A strict-correlation bound on the ground state of two electrons hopping on 6 sites of a simple cubic lattice

A finite lattice model has two spin-½ electrons, at most two per site. The sites are A (0,1,0), B (1,1,0), C (0,0,1), D (0,1,1), E (1,1,1), F (0,0,2). The Coulomb pair energy 120/r is rounded to w = 120, 85, 69, 54, 49 at squared distances r² = 1, 2, 3, 5, 6. A pair on one site has w = 180. An attraction −w to F (−180 on the site itself) gives the rounded site energies v = A −54, B −49, C −120, D −85, E −69, F −180. With n_i counting the particles on site i, the Hamiltonian is Ĥ = T + Σ v_i n_i + W, where W is the total repulsion and T hops with amplitude −t = −5 along the bonds AB, AD, BE, CD, CF, DE. E₀ is its lowest eigenvalue.

Bounds are rounded outwards (lower ones down, upper ones up). Gaps come from the printed numbers.

The pair energies are
    A   B   C   D   E   F
A 180 120  85 120  85  54
B     180  69  85 120  49
C         180 120  85 120
D             180 120  85
E                 180  69
F                     180

Upper bounds. Without hopping, a best configuration (list of occupied sites) is AF, with repulsion 54 and site energy −234, so E₀ ≤ −180. A trial vector from diagonalizing 36 states of least |S_z| gives E₀ ≤ −191.47, with ⟨n⟩ = A 0.17, B 0.13, C 0.17, D 0.30, E 0.17, F 1.06. Gaps are relative to the 11.47 that hopping gains.

Lower bounds. For any potential u, Ĥ = (T + Σ (v_i + u_i) n_i) + (W − Σ u_i n_i). The first part describes free fermions, and is at least the sum of its lowest filled levels, which are rounded down here. The second is classical, and is at least its minimum over the 21 configurations.
1. Take u = 0. The filled levels sum to −2·180.42 = −360.84. The classical minimum is 49, at BF. So E₀ ≥ −311.84 (gap 1049%).
2. Take u = −v, which leaves bare hopping. The filled levels sum to −2·10.88 = −21.76. The classical minimum is 54 − 234 = −180, at AF (tied with BF, CF, DF, EF and FF). So E₀ ≥ −201.76 (gap 90%).
3. Take the mean field of the trial occupations, Σ_{j≠i} w_ij ⟨n_j⟩ + 90⟨n_i⟩, rounded and shifted: u = (11, 0, 74, 47, 27, 27). The filled levels sum to −2·153.24 = −306.48. The classical minimum is 85 − 101 = −16, at CE. So E₀ ≥ −322.48 (gap 1142%).
4. Maximize over u, which is Kohn–Sham theory with the strictly correlated functional, and round: u = (5, 0, 71, 36, 20, 122). The filled levels sum to −2·61.16 = −122.32. The classical minimum is 54 − 127 = −73, at AF (tied with BF, CF, DF and EF). So E₀ ≥ −195.32 (gap 34%).

Before u is rounded, mixtures of the free ground states and of the classical minima share one density, A 0.11, B 0.08, C 0.40, D 0.29, E 0.11, F 1.00 (uncertified; rounding makes them total 1.99). The determinant of the filled levels is itself a trial state, with energy at most −165.4, which is worse than not hopping at all. The gap of 3.85 has two sources: the trial vector lies 3.02 above step 4's sum of levels and 0.83 above its classical minimum. Six of the vector's likeliest configurations are
configuration | repulsion W | Σu | W − Σu above its minimum | probability
DF | 85 | 158 | 0 | 0.299
EF | 69 | 142 | 0 | 0.168
CF | 120 | 193 | 0 | 0.166
AF | 54 | 127 | 0 | 0.166
BF | 49 | 122 | 0 | 0.134
FF | 180 | 244 | 9 | 0.063

Changing the hopping, with u optimized anew and each gap relative to that hopping's gain:
t | E₀ ≥, with u = 0 | E₀ ≥, best u | E₀ ≤ | gap
2 | −311.2 | −186.13 | −184.51 | 36%
5 | −311.9 | −195.32 | −191.47 | 34%
8 | −313.2 | −204.49 | −198.63 | 31%
20 | −323.9 | −241.21 | −229.33 | 24%
80 | −481.4 | −446.97 | −424.10 | 9.4%
200 | −980.5 | −937.37 | −915.37 | 3.0%